A Peierls distortion of the Kondo lattice model on the two-leg ladder at n = 1/2

Spin-½ electrons move on an infinite one-dimensional lattice with sites A, B, C and D in each cell. Each site i also has a localized spin ½, labelled i′. Each cell's bonds, with the far end's cell offset in brackets, are of two types:
  α (legs): A–C, B–D, C–A(1), D–B(1), with t = 1
  β (rungs): A–B, C–D, with t = 2
Each site has three bonds.

  H = −Σ_bonds t T_ij + Σ_sites J_K S_i·S_i′,

with T_ij = Σ_σ (c†_iσ c_jσ + h.c.), n_i = n_i↑ + n_i↓ and S_i the spin at i. Here J_K = −2. There are n = 1/2 electrons per site, or 2 per cell, and e is the ground-state energy per site. A static distortion multiplies t by 1 + u on A–B, and by 1 − u on C–D, at an elastic cost Ku² per site, with |u| ≤ 1. For which K does the minimum of Φ = e(u) + Ku² provably lie at u ≠ 0, and where?

Bounds on e, Φ and |u| are rounded outwards (lower ones down, upper ones up), and the limits on K down; a tiny safety margin can shift even round values. Gaps come from the printed numbers.

Lower bounds come from Anderson's argument. In a symmetry-averaged state equivalent terms have equal means, so one cell of H − μ Σ n_i has the same mean as any cluster operator h with the same total coefficient for each type of term. That mean is at least the lowest level of h over all particle numbers, or the sum of these if several clusters share h. All sites are equivalent. At u ≠ 0 only the symmetries that keep the distortion count, so some types split. The coefficients are optimized on the sites A0 B0 C0 (I) and A0 C0 D0 (II), and then on A0 B0 C0 D0 A1, there with T_ij and S_i·S_j allowed on further pairs, in 7 s a point. Sites are named by position, so B1 is site B of cell 1. Upper bounds are from matrix-product states of bond dimension up to 56. The gap between the two is given relative to the energy 1.470 that the undistorted trial state gains over uncorrelated sites, filled at random so as to minimize just the on-site terms. At u = 0 these have energy −0.250.

At u = 0, with sites numbered from 1 as listed, the coefficients on three sites, at μ = −3.68, round to
  h on I = −2.27 T_13 − 2.27 T_12 − 2.97 S_1·S_1′ − 0.78 S_2·S_2′ − 0.78 S_3·S_3′ + 4.42 n_1 + 1.96 n_2 + 1.96 n_3.
  h on II = −1.73 T_12 − 1.73 T_23 − 0.6 S_1·S_1′ − 2.27 S_2·S_2′ − 0.6 S_3·S_3′ + 1.5 n_1 + 3.38 n_2 + 1.5 n_3.
With 0, 1, 2, … electrons the lowest levels are about 0.00, −0.628, −0.636, 1.16, 3.30, 9.48, 16.68 on I; 0.00, −0.472, −0.470, 0.90, 2.55, 7.26, 12.76 on II. The proved minima give e ≥ [−0.6361 − 0.4723 − 3.68 × 2]/4 ≥ −2.118. A separate certificate, not shown, has less rounded coefficients, and its own minima over all particle numbers give −2.116.

At u = 0.5, the coefficients on three sites, at μ = −3.92, round to
  h on I = −4 T_13 − 3 T_12 − 3.81 S_1·S_1′ − 0.19 S_2·S_2′ − 4 S_3·S_3′ + 5.31 n_1 + 2.53 n_2 + 5.84 n_3.
  h on II = −T_23 + n_2 + n_3.
The levels are about 0.00, −0.985, −0.982, 2.48, 6.57, 16.27, 27.36 on I; 0.000, 0.000, 0.000, 0.000, 0.000, 2.00, 4.00 on II. The proved minima give e ≥ [−0.9850 − 0.0001 − 3.92 × 2]/4 ≥ −2.207. A separate certificate with less rounded coefficients gives −2.206.

The table's other lower bounds, including all those on 5 sites, come from separate certificates that are not shown. Unless stated otherwise, what follows uses the better lower bound in each row.
u | lower bound, 3 sites | lower bound, 5 sites | upper bound | gap
0 | −2.116 | −1.874 | −1.720 | 10%
0.1 | −2.120 | −1.887 | – | –
0.2 | −2.131 | −1.899 | −1.744 | 11%
0.3 | −2.149 | −1.921 | −1.781 | 9.5%
0.4 | −2.174 | −1.953 | −1.831 | 8.3%
0.5 | −2.206 | −1.994 | −1.889 | 7.1%
0.6 | −2.247 | −2.044 | −1.954 | 6.1%
0.8 | −2.349 | −2.163 | −2.098 | 4.4%
1 | −2.472 | −2.304 | – | –

The lattice distorts if some trial state has Φ below the lower bound at u = 0:
  u = 0.2: −1.744 is too high
  u = 0.3: −1.781 is too high
  u = 0.4: −1.831 is too high
  u = 0.5: (−1.874 + 1.889)/0.5² proves it for K < 0.060
  u = 0.6: (−1.874 + 1.954)/0.6² proves it for K < 0.222
  u = 0.8: (−1.874 + 2.098)/0.8² proves it for K < 0.350
So u ≠ 0 for every K < 0.350. The bound from three sites would prove nothing. If the trial energy at u = 0 were exact, the limit would be 0.693.

A symmetry reverses u, and e is concave in u since H is linear in it. So between grid points e lies above the chords of the lower bounds. At K = 0.28 the best trial state has Φ ≤ −2.098 + 0.28 × 0.8² ≤ −1.918.
range of u | slope of the chord | Φ is at least | verdict
0 to 0.1 | −0.13 | −1.885 | excluded
0.1 to 0.2 | −0.12 | −1.888 | excluded
0.2 to 0.3 | −0.22 | −1.896 | excluded
0.3 to 0.4 | −0.32 | −1.909 | excluded
0.4 to 0.5 | −0.41 | −1.924 | possible
0.5 to 0.6 | −0.5 | −1.944 | possible
0.6 to 0.8 | −0.595 | −1.984 | possible
0.8 to 1 | −0.705 | −2.024 | possible
Solving for the crossings, and rounding outwards, leaves 0.45 ≤ |u| ≤ 1.

At K = 0.19, u = 0.8 gives Φ ≤ −1.976, which leaves 0.6 ≤ |u| ≤ 1. At K = 0.6, u = 0.5 gives Φ ≤ −1.739, which leaves |u| ≤ 0.93. At K = 2, u = 0 gives Φ ≤ −1.720, which leaves |u| ≤ 0.33.